Ground-state phase diagram of the Ising model on the square lattice of alternating rows

The infinite square lattice of alternating rows consists of the integer points (x, y), of type A for even y and B for odd y, with metric R² = x² + y². Each site has a spin σ = ±1, and H = Σ J σᵢσⱼ, counting each pair once, with couplings labelled by symmetry class.

class | R² | example | pairs per site
1 | 1 | (0,0) to (0,1), A–B | 1
1′ | 1 | (0,0) to (1,0), A–A | 1/2
1″ | 1 | (0,1) to (1,1), B–B | 1/2
3′ | 4 | (0,0) to (2,0), A–A, ends share no class-1 neighbours | 1/2

Bound the ground-state energy per site, E₀, for all real J₁, J₁′, J₁″ and J₃′.

With spatial averages C = ⟨σᵢσⱼ⟩, the energy per site is E = J₁C₁ + (1/2)J₁′C₁′ + (1/2)J₁″C₁″ + (1/2)J₃′C₃′. An inequality that holds in every state of a small cluster can be averaged over all the cluster's symmetry images. That makes it a linear constraint on these moments in any configuration, periodic or not. Below, a, b, c, … are the values on a cluster's sites, in order, and brackets give the classes of their pairs.

On the straight row a (0,0), b (1,0), c (2,0) [ab, bc in class 1′; ac in 3′], ⟨(a−b+c)²⟩ = 3 − 4C₁′ + 2C₃′ ≥ 1, as the sum is odd, so L₁ = 1 − 2C₁′ + C₃′ ≥ 0.
On the sites of L₁, (a+b+c)² ≥ 1 gives L₂ = 1 + 2C₁′ + C₃′ ≥ 0.
On the square a (1,0), b (0,0), c (0,1), d (1,1) [bc, da in 1; ab in 1′; cd in 1″], one of a = b, b = c, c ≠ d, d = a must fail. Their failure rates obey (1 − C₁′)/2 + 2(1 − C₁)/2 + (1 + C₁″)/2 ≥ 1, or L₃ = 2 − 2C₁ − C₁′ + C₁″ ≥ 0.
On the square a (1,0), b (1,1), c (0,1), d (0,0) [ab, cd in 1; da in 1′; bc in 1″], one of a = b, b = c, c = d, d ≠ a must fail. Their failure rates obey 2(1 − C₁)/2 + (1 − C₁″)/2 + (1 + C₁′)/2 ≥ 1, or L₄ = 2 − 2C₁ + C₁′ − C₁″ ≥ 0.
On the sites of L₃, one of a = b, b ≠ c, c ≠ d, d ≠ a must fail. Their failure rates obey (1 − C₁′)/2 + 2(1 + C₁)/2 + (1 + C₁″)/2 ≥ 1, or L₅ = 2 + 2C₁ − C₁′ + C₁″ ≥ 0.
On the sites of L₃, one of a ≠ b, b ≠ c, c = d, d ≠ a must fail. Their failure rates obey (1 + C₁′)/2 + 2(1 + C₁)/2 + (1 − C₁″)/2 ≥ 1, or L₆ = 2 + 2C₁ + C₁′ − C₁″ ≥ 0.
On a (2,0), b (2,1), c (1,1), d (0,1), e (0,0) [ab, de in 1; bc, cd in 1″; ea in 3′], one of a = b, b = c, c = d, d = e, e ≠ a must fail. Their failure rates obey 2(1 − C₁)/2 + 2(1 − C₁″)/2 + (1 + C₃′)/2 ≥ 1, or L₇ = 3 − 2C₁ − 2C₁″ + C₃′ ≥ 0.
On the sites of L₇, one of a = b, b ≠ c, c ≠ d, d = e, e ≠ a must fail. Their failure rates obey 2(1 − C₁)/2 + 2(1 + C₁″)/2 + (1 + C₃′)/2 ≥ 1, or L₈ = 3 − 2C₁ + 2C₁″ + C₃′ ≥ 0.
On the sites of L₇, one of a ≠ b, b = c, c = d, d ≠ e, e ≠ a must fail. Their failure rates obey 2(1 + C₁)/2 + 2(1 − C₁″)/2 + (1 + C₃′)/2 ≥ 1, or L₉ = 3 + 2C₁ − 2C₁″ + C₃′ ≥ 0.
On the sites of L₇, one of a ≠ b, b ≠ c, c ≠ d, d ≠ e, e ≠ a must fail. Their failure rates obey 2(1 + C₁)/2 + 2(1 + C₁″)/2 + (1 + C₃′)/2 ≥ 1, or L₁₀ = 3 + 2C₁ + 2C₁″ + C₃′ ≥ 0.

These, with the obvious 1 + C₁″ ≥ 0, 1 − C₁″ ≥ 0 and 1 − C₃′ ≥ 0, enclose a polytope with 14 vertices. As E is linear, its least value at a vertex bounds E₀ from below.

vertex | k with Lₖ = 0 | C₁ | C₁′ | C₁″ | C₃′ | E
I | 1, 3, 4, 7 | 1 | 1 | 1 | 1 | (2J₁ + J₁′ + J₁″ + J₃′)/2
II | 1, 5, 6, 9 | −1 | 1 | 1 | 1 | (J₁′ + J₁″ + J₃′ − 2J₁)/2
III | 2, 3, 4, 8 | 1 | −1 | −1 | 1 | (2J₁ − J₁′ − J₁″ + J₃′)/2
IV | 1, 3, 5 | 0 | 1 | −1 | 1 | (J₁′ − J₁″ + J₃′)/2
V | 2, 4, 6 | 0 | −1 | 1 | 1 | (J₁″ + J₃′ − J₁′)/2
VI | 2, 5, 6, 10 | −1 | −1 | −1 | 1 | (J₃′ − 2J₁ − J₁′ − J₁″)/2
VII | 2, 4, 7 | 1/3 | −1/3 | 1 | −1/3 | (2J₁ − J₁′ + 3J₁″ − J₃′)/6
VIII | 2, 6, 9 | −1/3 | −1/3 | 1 | −1/3 | (3J₁″ − 2J₁ − J₁′ − J₃′)/6
IX | 1, 2, 3, 4, 7, 8 | 1 | 0 | 0 | −1 | (2J₁ − J₃′)/2
X | 1, 2, 7, 9 | 0 | 0 | 1 | −1 | (J₁″ − J₃′)/2
XI | 1, 2, 8, 10 | 0 | 0 | −1 | −1 | (−J₁″ − J₃′)/2
XII | 1, 2, 5, 6, 9, 10 | −1 | 0 | 0 | −1 | (−2J₁ − J₃′)/2
XIII | 1, 3, 8 | 1/3 | 1/3 | −1 | −1/3 | (2J₁ + J₁′ − 3J₁″ − J₃′)/6
XIV | 1, 5, 10 | −1/3 | 1/3 | −1 | −1/3 | (J₁′ − 2J₁ − 3J₁″ − J₃′)/6

Periodic structures realize these:
I: σ = +1 everywhere.
II: σ = +1 on type A and σ = −1 on type B.
III: σ = −1 only where x ≡ 0 mod 2 (4-site cell).
IV: σ = −1 only where 2x + y ≡ 1 mod 4 (4-site cell).
V: σ = +1 only where 2x + y ≡ 0 mod 4 (4-site cell).
VI: σ = −1 only where x + y ≡ 0 mod 2 (4-site cell).
VII: σ = −1 only where 2x + 3y ≡ 0 mod 6 (6-site cell).
VIII: σ = −1 only where 2x + 3y ≡ 0, 2 mod 6 (6-site cell).
IX: σ = −1 only where x ≡ 0, 1 mod 4 (8-site cell).
X: σ = −1 only at (0,0), (1,2), with periods (2,2), (2,−2) (8-site cell).
XI: σ = −1 only at (0,0), (0,1), (1,2), (0,3), with periods (2,2), (2,−2) (8-site cell).
XII: σ = −1 only where x + 2y ≡ 0, 1 mod 4 (8-site cell).
XIII: σ = −1 only at (−1,0), (0,0), (4,0), (0,1), (2,1), (4,1), with periods (0,2), (6,0) (12-site cell).
XIV: σ = −1 only at (−1,0), (0,0), (1,0), (0,1), (2,1), (4,1), with periods (0,2), (6,0) (12-site cell).

As all 14 are realized, the bound is always exact. A realized vertex is a ground state wherever no adjacent vertex (in brackets) is lower, for example:
XII: J₁′ + J₁″ + 2J₃′ ≥ 0 (II), 2J₃′ ≥ J₁′ + J₁″ (VI), 4J₁ + 3J₁″ + 2J₃′ ≥ J₁′ (VIII), 2J₁ + J₁″ ≥ 0 (X), 2J₁ ≥ J₁″ (XI), 4J₁ + J₁′ + 2J₃′ ≥ 3J₁″ (XIV).
XIII: J₁ + J₃′ ≥ J₁′ (III), J₁′ + 2J₃′ ≥ J₁ (IV), 4J₁ + 3J₁″ ≥ J₁′ + 2J₃′ (IX), 2J₁ + J₁′ + 2J₃′ ≤ 0 (XI).
XIV: J₁ + J₁′ + 2J₃′ ≥ 0 (IV), J₃′ ≥ J₁ + J₁′ (VI), 2J₁ ≥ J₁′ + 2J₃′ (XI), 3J₁″ ≥ 4J₁ + J₁′ + 2J₃′ (XII).

The last table starts from the box in which each moment has its own range, and admits the Lₖ by cluster size. It counts the region's vertices and those that a structure realizes. The searches whose results were kept took 0.3 s.

inequalities | vertices | realized | relative volume
none | 16 | 4 | 2.88
up to 3 sites | 12 | 4 | 1.44
up to 4 sites | 12 | 8 | 1.02
up to 5 sites | 14 | 14 | 1.00